The best shape of cluster for the t–J model on the hexagonal close-packed lattice at n = 1/2

Spin-½ electrons move on an infinite three-dimensional lattice with sites A and B in each cell, and the operators c are projected so that no site is doubly occupied. Each cell's bonds, with the far end's cell offset in brackets, are of two types:
  α: A–B, B–A(1,0,0), B–A(0,1,0), B–A(0,0,1), B–A(1,0,1), B–A(0,1,1)
  β: A–A(1,0,0), B–B(1,0,0), A–A(0,1,0), B–B(0,1,0), A–A(1,−1,0), B–B(1,−1,0)
Each site has twelve bonds.

  H = Σ_bonds [−t T_ij + J(S_i·S_j − (1/4) n_i n_j)],

with T_ij = Σ_σ (c†_iσ c_jσ + h.c.), n_i = n_i↑ + n_i↓ and S_i the spin at i. Here t = −1 and J = 0.4. There are n = 1/2 electrons per site, or 1 per cell, and e is the ground-state energy per site.

Which of these clusters of six sites gives the highest lower bound on e? Sites are named by position, so B100 is site B of cell (1,0,0).
  (a) A010 B010 A011 B011 A012 A100
  (b) A010 A011 B011 B100 A110 A111
  (c) A011 A021 B100 B101 A111 A211
  (d) A020 B020 A110 A120 A200 A220
  (e) A011 B100 A101 B101 A201 A211
  (f) A010 B010 A011 A100 A110 A111
  (g) A010 B010 A020 B100 A110 B110
  (h) A011 B100 A101 B101 A111 A201
  (i) B000 A010 B010 A100 B100 A110

Bounds are rounded outwards (lower ones down, upper ones up), and a tiny safety margin can shift even round values. Gaps come from the printed numbers.

Averaging a ground state over the lattice's symmetries keeps its energy and gives equivalent terms equal means. All sites are equivalent. So if a cluster operator h has the same total coefficient, for each type of term, as one cell of H − μ Σ n_i, then 2e − μ = ⟨h⟩, which is at least the lowest level λ of h over all sectors of particle number and Sᶻ. Each bound has its own best μ, and a cluster's means refer to a mixture of the lowest states of h with the right density. A cell has six α bonds and six β bonds, so with the sites numbered as listed, equal weights are:
cluster | bonds | shape | weight of a bond (α, β) | of a site
(a) | α 12 23 34 45, β 16 | path | 3/2, 6 | 1/3
(b) | α 23 36 45 46, β 15 26 | triangle, three dangling sites | 3/2, 3 | 1/3
(c) | α 35 45, β 12 15 25 56 | triangle, three dangling sites | 3, 3/2 | 1/3
(d) | α 12 24, β 13 14 34 35 46 | two triangles, two dangling sites | 3, 6/5 | 1/3
(e) | α 23 25 34 45, β 13 35 56 | two triangles, two dangling sites | 3/2, 2 | 1/3
(f) | α 12 23 25 26, β 14 15 36 45 | three triangles | 3/2, 3/2 | 1/3
(g) | α 12 23 25 45 56, β 13 15 24 26 35 46 | eight triangles | 6/5, 1 | 1/3
(h) | α 23 25 26 34 45 46, β 13 15 35 36 56 | eight triangles | 1, 6/5 | 1/3
(i) | α 12 14 23 36 45 56, β 13 15 24 26 35 46 | eight triangles | 1, 1 | 1/3

Upper bounds come from trial states. Uncorrelated sites, filled at random, have energy −0.15. A Fermi sea with one fixed spin direction on each site (a net spin of 0.25 per site) gives e ≤ −1.3067. Separate rods holding 5/9 of the bonds, in matrix-product states of bond dimension 50, give e ≤ −1.0711. A gap is the distance from a lower bound to −1.3067, relative to the energy −0.15 + 1.3067 = 1.1567 gained over the uncorrelated sites.

Each bound is at its best μ. N lists the particle numbers in one optimal mixture, with uncertified probabilities.
cluster | equal weights | optimized weights | gap | N | seconds
(a) | −4.8995 | −4.4689 | 273% | 2 (0.09), 3 (0.82), 4 (0.09) | 0.2
(b) | −3.9835 | −3.3751 | 179% | 1 (0.012), 2 (0.145), 3 (0.671), 4 (0.166), others (0.006) | 0.3
(c) | −3.7907 | −3.3904 | 180% | 2 (0.054), 3 (0.892), 4 (0.054) | 0.2
(d) | −3.5820 | −2.8332 | 132% | 2 (0.02), 3 (0.96), 4 (0.02) | 0.5
(e) | −3.3613 | −2.9075 | 138% | 3 | 0.1
(f) | −3.0017 | −2.7203 | 122% | 2 (0.18), 3 (0.64), 4 (0.18) | 0.2
(g) | −2.3385 | −2.1176 | 70% | 2 (0.396), 3 (0.208), 4 (0.396) | 0.1
(h) | −2.5791 | −2.0504 | 64% | 2 (0.145), 3 (0.710), 4 (0.145) | 0.2
(i) | −2.4441 | −2.4441 | 98% | 2 (0.50), 4 (0.50) | <0.1

Cluster (h) is best after optimization, while with equal weights (g) is best. More bonds do not settle it: (i) has 12, against 11 in (h). Reweighting helps (d) most, by 0.7488.

The weights of (a), at μ = −1.9, round to
  h = 4.63 T_12 + 0.81 T_23 + 0.47 T_34 + 0.09 T_45 + 6 T_16 + 0.07 S_1·S_2 + 1.1 S_2·S_3 + 0.85 S_3·S_4 + 0.38 S_4·S_5 + 2.4 S_1·S_6 − 0.89 n_1 n_2 − 0.06 n_2 n_3 + 0.31 n_3 n_4 + 0.04 n_4 n_5 − 0.6 n_1 n_6 + 1.49 n_1 + 0.76 n_2 + 0.35 n_3 + 0.11 n_4 + 0.07 n_5 + 1.02 n_6.
With 0, 1, 2, … electrons the lowest levels are about 0.00, −6.40, −7.037, −7.037, −7.042, −6.35, −0.43. The proved minimum gives e ≥ [−7.0419 − 1.9]/2 ≥ −4.4710. A separate certificate, not shown, has less rounded coefficients, and its own minimum over all particle numbers gives −4.4689.

The weights of (g), at μ = −2.87, round to
  h = 3.85(T_12 + T_23 + T_45 + T_56)/4 + 2.15 T_25 + 1.89(T_13 + T_46)/2 + 4.11(T_15 + T_24 + T_26 + T_35)/4 + 1.98(S_1·S_2 + S_2·S_3 + S_4·S_5 + S_5·S_6)/4 + 0.42 S_2·S_5 + 0.82(S_1·S_3 + S_4·S_6)/2 + 1.58(S_1·S_5 + S_2·S_4 + S_2·S_6 + S_3·S_5)/4 + 0.78(n_1 n_2 + n_2 n_3 + n_4 n_5 + n_5 n_6)/4 − 1.38 n_2 n_5 − 0.86(n_1 n_3 + n_4 n_6)/2 + 0.26(n_1 n_5 + n_2 n_4 + n_2 n_6 + n_3 n_5)/4 + 2.18(n_1 + n_3 + n_4 + n_6)/4 + 3.56(n_2 + n_5)/2.
The levels are about 0.00, −0.40, −1.365, −1.365, −1.366, −0.37, 3.51. The proved minimum gives e ≥ [−1.3659 − 2.87]/2 ≥ −2.1180. A separate certificate with less rounded coefficients gives −2.1176.

For (h), at μ = −2.68, h is the sum over rows of the coefficient times the average of the operators.
operators | equal share | mean at equal shares (uncertified) | optimized coefficient, rounded
T_ij on α bonds, total 6:
  T_23, T_25, T_34, T_45 | 2/3 | −0.47 | 4.1
  T_26, T_46 | 1/3 | −0.46 | 1.9
T_ij on β bonds, total 6:
  T_13, T_15 | 2/5 | −0.64 | 0.37
  T_35 | 1/5 | 0.43 | 1.93
  T_36, T_56 | 2/5 | −0.35 | 3.7
S_i·S_j on α bonds, total 2.4:
  S_2·S_3, S_2·S_5, S_3·S_4, S_4·S_5 | 2/3 | −0.03 | 1.53
  S_2·S_6, S_4·S_6 | 1/3 | 0.02 | 0.87
n_i n_j on α bonds, total −0.6:
  n_2 n_3, n_2 n_5, n_3 n_4, n_4 n_5 | 2/3 | 0.17 | −0.15
  n_2 n_6, n_4 n_6 | 1/3 | 0.22 | −0.45
S_i·S_j on β bonds, total 2.4:
  S_1·S_3, S_1·S_5 | 2/5 | −0.07 | 0.4
  S_3·S_5 | 1/5 | −0.27 | 0.87
  S_3·S_6, S_5·S_6 | 2/5 | −0.01 | 1.13
n_i n_j on β bonds, total −0.6:
  n_1 n_3, n_1 n_5 | 2/5 | 0.10 | 0.9
  n_3 n_5 | 1/5 | 0.37 | −0.26
  n_3 n_6, n_5 n_6 | 2/5 | 0.35 | −1.24
n_i, total 5.36:
  n_1 | 1/6 | 0.34 | −0.48
  n_2, n_4 | 1/3 | 0.41 | 0.61
  n_3, n_5 | 1/3 | 0.58 | 3.18
  n_6 | 1/6 | 0.68 | 2.05
The levels are about 0.00, −0.74, −1.422, −1.427, −1.425, −1.24, 3.07. The proved minimum gives e ≥ [−1.4272 − 2.68]/2 = −2.0536. A separate certificate with less rounded coefficients gives −2.0504. Equal weights let ⟨T_35⟩ exceed ⟨T_13⟩ by 1.07, and the optimum brings both to about −0.30.

The gap 0.7437 of (h) splits among the terms of H by the difference of their uncertified means:
term | coefficient per site | mean in the bound | in the best trial state | part of the gap
T_ij on α bonds | 3 | −0.3178 | −0.2178 | 0.300
T_ij on β bonds | 3 | −0.2959 | −0.2177 | 0.235
S_i·S_j on α bonds | 1.2 | −0.0285 | 0.0595 | 0.106
n_i n_j on α bonds | −0.3 | 0.2041 | 0.2381 | −0.010
S_i·S_j on β bonds | 1.2 | −0.0441 | 0.0595 | 0.124
n_i n_j on β bonds | −0.3 | 0.2027 | 0.2382 | −0.011

Two shapes can share H, each adding its own λ. Pairing (h) with (a), (b), (c), (d), (e), (f), (g) or (i) gains nothing at this precision.

Result: −2.0504 ≤ e ≤ −1.3067, a gap of 64%. The lower bound comes from the separate certificate for cluster (h).

With J set to zero, the optimized bounds become (a) −4.2141, (b) −3.3751, (c) −3.1836, (d) −2.7938, (e) −2.8508, (f) −2.6771, (g) −2.0001, (h) −1.9431 and (i) −2.2808, so the lead is unchanged.